Handy–Bessis bounds for the double well x⁸ + 8x⁶ − 0.5x²

A particle on the whole line has H = ½p² + V, with V = x⁸ + 8x⁶ − 0.5x² and ħ = m = 1. V has local minima of −0.0477 at x ≈ ±0.378; a local maximum of 0 at x = 0. Bound the lowest level, E₀.

Bounds, including derived ones, are rounded outwards (lower ones down, upper ones up). Widths come from the printed numbers.

The lowest state has no node, so μₜ = ∫xᵗψ dx are the moments of a positive measure. For a test function h, (H − E)h = R with
  R = −0.5h″ + (x⁸ + 8x⁶ − 0.5x² − E)h.
At E = E₀, ∫Rψ dx = 0. Taking h = xᵗ for even t gives
  μₜ₊₈ + 8μₜ₊₆ − 0.5μₜ₊₂ − Eμₜ − 0.5t(t − 1)μₜ₋₂ = 0
With μ₀ = 1, in terms of E, μ₂, μ₄ and μ₆,
  μ₈ = E + 0.5μ₂ − 8μ₆
  μ₁₀ = 1 − 8E − 4μ₂ + Eμ₂ + 0.5μ₄ + 64μ₆
  μ₁₂ = −8 + 64E + 38μ₂ − 8Eμ₂ − 4μ₄ + Eμ₄ − 511.5μ₆
  μ₁₄ = 64 − 511.5E − 303.75μ₂ + 64Eμ₂ + 47μ₄ − 8Eμ₄ + 4088μ₆ + Eμ₆
  μ₁₆ = −511.5 + 4088E + E² + 2428μ₂ − 511Eμ₂ − 375.75μ₄ + 64Eμ₄ − 32644μ₆ − 16Eμ₆

Their Hankel matrix must be positive. For instance,
  μ₄μ₈ − μ₆² = Eμ₄ + 0.5μ₂μ₄ − 8μ₄μ₆ − μ₆² ≥ 0
  μ₆μ₁₀ − μ₈² = −E² − Eμ₂ + μ₆ + 8Eμ₆ − 0.25μ₂² + 4μ₂μ₆ + Eμ₂μ₆ + 0.5μ₄μ₆ ≥ 0
Where that fails, some h has R > 0, which the integral above forbids at E₀. At E = 0.7,
  h = x⁴ − 4x² + 4.3
  h″ = 12x² − 8
  R = x¹² + 4x¹⁰ − 27.7x⁸ + 33.9x⁶ + 1.3x⁴ − 5.35x² + 0.99
R is positive, with minimum 0.16 at x ≈ ±0.500. As h > 0 too, the local energy E + R/h exceeds E, and E₀ > 0.7 (Barta).
At E = 1.5,
  h = x⁶ − 8x⁴ + 21x² − 14.6
  h″ = 30x⁴ − 96x² + 42
  R = x¹⁴ − 43x¹⁰ + 152.9x⁸ − 114.3x⁶ − 13.5x⁴ + 23.8x² + 0.9
R is positive, with minimum 0.90 at x = 0. Here h changes sign at x ≈ ±1.04. Kept only where h < 0, so that hR < 0, the test function is a trial state of energy below E, so E₀ < 1.5.
The table has the best bounds found as more moments are used, each with an exactly checked h. Diagonalization guides the search for E. The interval's width is relative to the first excitation energy, E₁ − E₀ ≈ 3.17.

moments up to | largest parity block | E₀ | width | seconds
x⁸ | 3 | ≥ −0.1 | — | 0.01
x¹⁰ | 3 | ≥ −0.1 | — | 0.02
x¹² | 4 | ≥ 0.83 | — | 0.02
x¹⁴ | 4 | [0.95, 1.38] | 0.14 | 0.02
x¹⁶ | 5 | [0.95, 1.132] | 0.057 | 0.03
x²⁰ | 6 | [1.081, 1.132] | 0.016 | 0.04
x²⁴ | 7 | [1.0909, 1.0958] | 0.0015 | 0.04
x²⁸ | 8 | [1.09335, 1.09393] | 1.8×10⁻⁴ | 0.04
x³² | 9 | [1.093736, 1.09386] | 3.9×10⁻⁵ | 0.06
x⁴⁰ | 11 | [1.0937506, 1.0937523] | 5.4×10⁻⁷ | 0.1

Any positive factor may multiply both the measure and the test function, which changes the recursion. With moments up to x¹⁶, and factors scaled to the diagonalized state's size:

factor | E₀ | width
exp(−0.7x²) | [1.03, 1.18] | 0.047
exp(−2x²) | [1.062, 1.16] | 0.031
exp(−4x²) | [1.048, 1.16] | 0.035
exp(−x⁴) | [1.067, 1.19] | 0.039
exp(−2x⁴) | ≤ 1.35 | —
exp(−5x⁴) | ≤ 1.7 | —

With the factor exp(−2x²),
  R = −0.5h″ + 4xh′ + (x⁸ + 8x⁶ − 8.5x² + 2 − E)h
  μₜ₊₈ + 8μₜ₊₆ − 8.5μₜ₊₂ + [2(2t + 1) − E]μₜ − 0.5t(t − 1)μₜ₋₂ = 0
At E = 1.05,
  h = x⁸ − 3x⁶ + 0.2x⁴ + 3x² + 3.2
  h′ = 8x⁷ − 18x⁵ + 0.8x³ + 6x
  h″ = 56x⁶ − 90x⁴ + 2.4x² + 6
  R = x¹⁶ + 5x¹⁴ − 23.8x¹² − 3.9x¹⁰ + 85.65x⁸ − 78.95x⁶ + 22.89x⁴ − 1.55x² + 0.04
R is positive, with minimum 0.0097 at x ≈ ±0.207. Also h > 0, so E₀ > 1.05.
At E = 1.18,
  h = x⁶ + 0.4x⁴ − 1.4x² − 1.6
  h′ = 6x⁵ + 1.6x³ − 2.8x
  h″ = 30x⁴ + 4.8x² − 2.8
  R = x¹⁴ + 8.4x¹² + 1.8x¹⁰ − 21.3x⁸ + 8.62x⁶ + 3.628x⁴ − 1.148x² + 0.088
R is positive, with minimum 0.013 at x ≈ ±0.353. Here h changes sign at x ≈ ±1.19, so E₀ < 1.18.

moments up to | E₀ with this factor | width | seconds
x⁸ | ≥ −1.3 | — | 0.02
x¹⁰ | [0.85, 2.5] | 0.52 | 0.04
x¹² | [0.85, 1.34] | 0.15 | 0.03
x¹⁴ | [0.86, 1.16] | 0.095 | 0.04
x¹⁶ | [1.062, 1.16] | 0.031 | 0.04
x²⁰ | [1.084, 1.0966] | 0.0040 | 0.03
x²⁴ | [1.09352, 1.0953] | 5.6×10⁻⁴ | 0.04
x²⁸ | [1.09354, 1.093776] | 7.4×10⁻⁵ | 0.05
x³² | [1.0937468, 1.093775] | 8.9×10⁻⁶ | 0.06
x⁴⁰ | [1.09375119, 1.09375154] | 1.1×10⁻⁷ | 0.1

Perturbation theory about the oscillator 8x², whose lowest state is exp(−2x²), multiplies that state by 1 + h₁ + h₂ + …, with
  h₁ = (9861x² − 4260x⁴ − 4544x⁶ − 384x⁸)/12288
  h₂ = (1628679780x² + 3306031785x⁴ − 1476090840x⁶ − 264870480x⁸ + 2051960064x¹⁰ + 970511360x¹² + 128040960x¹⁴ + 5160960x¹⁶)/10569646080
Its partial sums, of the terms as rounded, compare with the best bounds on E₀ as follows.

order | energy term | sum | (sum − nearer bound)/(E₁ − E₀)
0 and 1 | 4905/4096 ≈ 1.1975 | 1.1975 | 0.033
2 | ≈ −0.1541 | 1.0434 | −0.016
3 | ≈ 0.4311 | 1.4745 | 0.12
4 | ≈ −4.5625 | −3.0880 | −1.3
5 | ≈ 77.9471 | 74.8591 | 23

Let E* be the lowest level for odd states. With test functions x exp(−2x²) h,
  R = −0.5h″ + (4x − x⁻¹)h′ + (x⁸ + 8x⁶ − 8.5x² + 6 − E)h
  μₜ₊₈ + 8μₜ₊₆ − 8.5μₜ₊₂ + [2(2t + 3) − E]μₜ − 0.5t(t + 1)μₜ₋₂ = 0
  μ₈ = −6 + E + 8.5μ₂ − 8μ₆
  μ₁₀ = 51 − 8E − 82μ₂ + Eμ₂ + 8.5μ₄ + 64μ₆
  μ₁₂ = −408 + 64E + 666μ₂ − 8Eμ₂ − 90μ₄ + Eμ₄ − 503.5μ₆
At E = 4.22,
  h = x⁸ − 2.3x⁶ − 0.4x⁴ + 1.57x² + 2.8
  h′ = 8x⁷ − 13.8x⁵ − 1.6x³ + 3.14x
  h″ = 56x⁶ − 69x⁴ − 4.8x² + 3.14
  R = x¹⁶ + 5.7x¹⁴ − 18.8x¹² − 10.13x¹⁰ + 68.69x⁸ − 69.494x⁶ + 27.843x⁴ − 4.4454x² + 0.274
R is positive, with minimum 0.032 at x ≈ ±0.375. Also h > 0, so E* > 4.22.
At E = 4.35,
  h = x¹⁰ − 7x⁸ + 13x⁶ + 2x⁴ − 7.5x² − 13.5
  h′ = 10x⁹ − 56x⁷ + 78x⁵ + 8x³ − 15x
  h″ = 90x⁸ − 392x⁶ + 390x⁴ + 24x² − 15
  R = x¹⁸ + x¹⁶ − 43x¹⁴ + 97.5x¹² + 109.65x¹⁰ − 474.55x⁸ + 460.45x⁶ − 173.95x⁴ + 22.375x² + 0.225
R is positive, with minimum 0.089 at x ≈ ±0.605. Here h changes sign at x ≈ ±1.32, so E* < 4.35.
Moments up to x⁴⁰ put E* in [4.2685170, 4.26851790], and E* − E₀ in [3.17476546, 3.17476671].